Saturation field of competing exchange on a bond-depleted body-centred cubic lattice, J = (−3, 1, 0.4, 1)

Spins 1/2 sit on an infinite body-centred cubic lattice with 1/5 of its bonds removed. Its 3D cell has five sites (A1 to A4, B), and A2(−1,0,0) is A2 shifted by (−1,0,0) cells. Each cell's 16 bonds form four symmetry classes:
class 1, J₁ = −3: A1–A2, A1–A2(−1,0,0), A3–A4, A3–A4(1,0,0) (making chains)
class 2, J₂ = 1: A1–A3, A1–A4(0,−1,0), A2–A3(−1,0,−1), A2–A4(1,−1,−1) (making chains)
class 3, J₃ = 0.4: A1–A3(−1,0,0), A1–A4(1,−1,0), A2–A3(0,0,−1), A2–A4(0,−1,−1) (making chains)
class 4, J₄ = 1: A1–B(0,−1,0), A2–B, A3–B, A4–B(0,0,1) (making four-arm stars)
H = Σ J Sᵢ·Sⱼ − h Σ Sᶻᵢ counts each bond once, with ħ = 1. Bound h*, the least h at which the fully polarized state is a ground state.

Bounds are rounded outwards (lower ones down, upper ones up), and a tiny safety margin can shift even round values. Gaps come from the printed bounds.

Let p₁, p₂, p₃, p₄ average the singlet projector Π = 1/4 − S·S by class, and n average ν = 1/2 − Sᶻ. A cell's energy exceeds the polarized state's by 12p₁ − 4p₂ − 1.6 p₃ − 4p₄ + 5hn. Since 0 ≤ Πᵢⱼ ≤ νᵢ + νⱼ, and the antiferromagnetic couplings sum to 3.8 at A1 and 4 at B, h* ≤ 4.

Give a magnon, or one flipped spin, the amplitudes u = −1, −1, 1, 1, 0 on A1, A2, A3, A4, B in every cell. A bond's Π is then (Δu)²/2, and by class Σ(Δu)² is 0, 4 × 2² = 16, 4 × 2² = 16 and 4 × 1² = 4. So h* ≥ (16 + 0.4 × 16 + 4)/(2 × 4) = 33/10 = 3.3.

A search for compact bound states of two, three or four magnons found none that beats one magnon.

Spread the coefficients of 12p₁ − 4p₂ − 1.6 p₃ − 4p₄ + 5hn over a cluster to make an operator W, perhaps with added terms whose weights cancel over equivalent places. If W ≥ 0, then summing its symmetry copies shows that no state lies below the polarized one, so h* ≤ h. Here is one of 12 clusters tried with tuned weights, the best trade-off of bound and simplicity in its size range:
I, a square with three of its 16 neighbours: A1, A2, B, A3, A1(1,0,0), A4(1,−1,0), A2(−1,0,0)
The table has the best h at which a search by Newton's method certified each, to 0.001, with the number of free weights in brackets.
cluster | sites | equal weights | tuned weights | added pair terms | added three-site terms | gap relative to 3.300 | seconds
I | 7 | 4.632 | 3.301 (10) | 3.301 (22) | 3.301 (26) | 0.030% | 0.4

At h = 3.31, number the sites of I from 1 to 7 and share out these weights evenly:
Π, class 1, total 12: 4 over 1–2; 4 over 1–7; 4 over 2–5
Π, class 2, total −4: −1.8 over 1–4; −2.2 over 5–6
Π, class 3, total −1.6: −1 over 1–6; −0.6 over 4–5
Π, class 4, total −4: −2 over 2–3; −2 over 3–4
ν, A sites, total 13.24: 2.8 over 1; 1 over 2; 3.5 over 4; 2.8 over 5; 3.14 over 6; 0 over 7
ν, B sites, total 3.31: 3.31 over 3
With 1 to 6 flipped spins, W's lowest levels are 0.00052, 0.34, 0.92, 1.8, 4.7, 9.9, and no other sector of flipped spins goes below the least of them. Interval Cholesky factorization proves W ≥ 0.00052 outside the polarized state, where it vanishes, so h* ≤ 3.31. The table's 3.301 comes from a separate certificate at that h, with the weights tuned to seven decimals.

The best upper bound is the table's entry for I with tuned weights, whose certificate isn't printed. So 3.300 ≤ h* ≤ 3.301. The two sides are only 0.001 apart.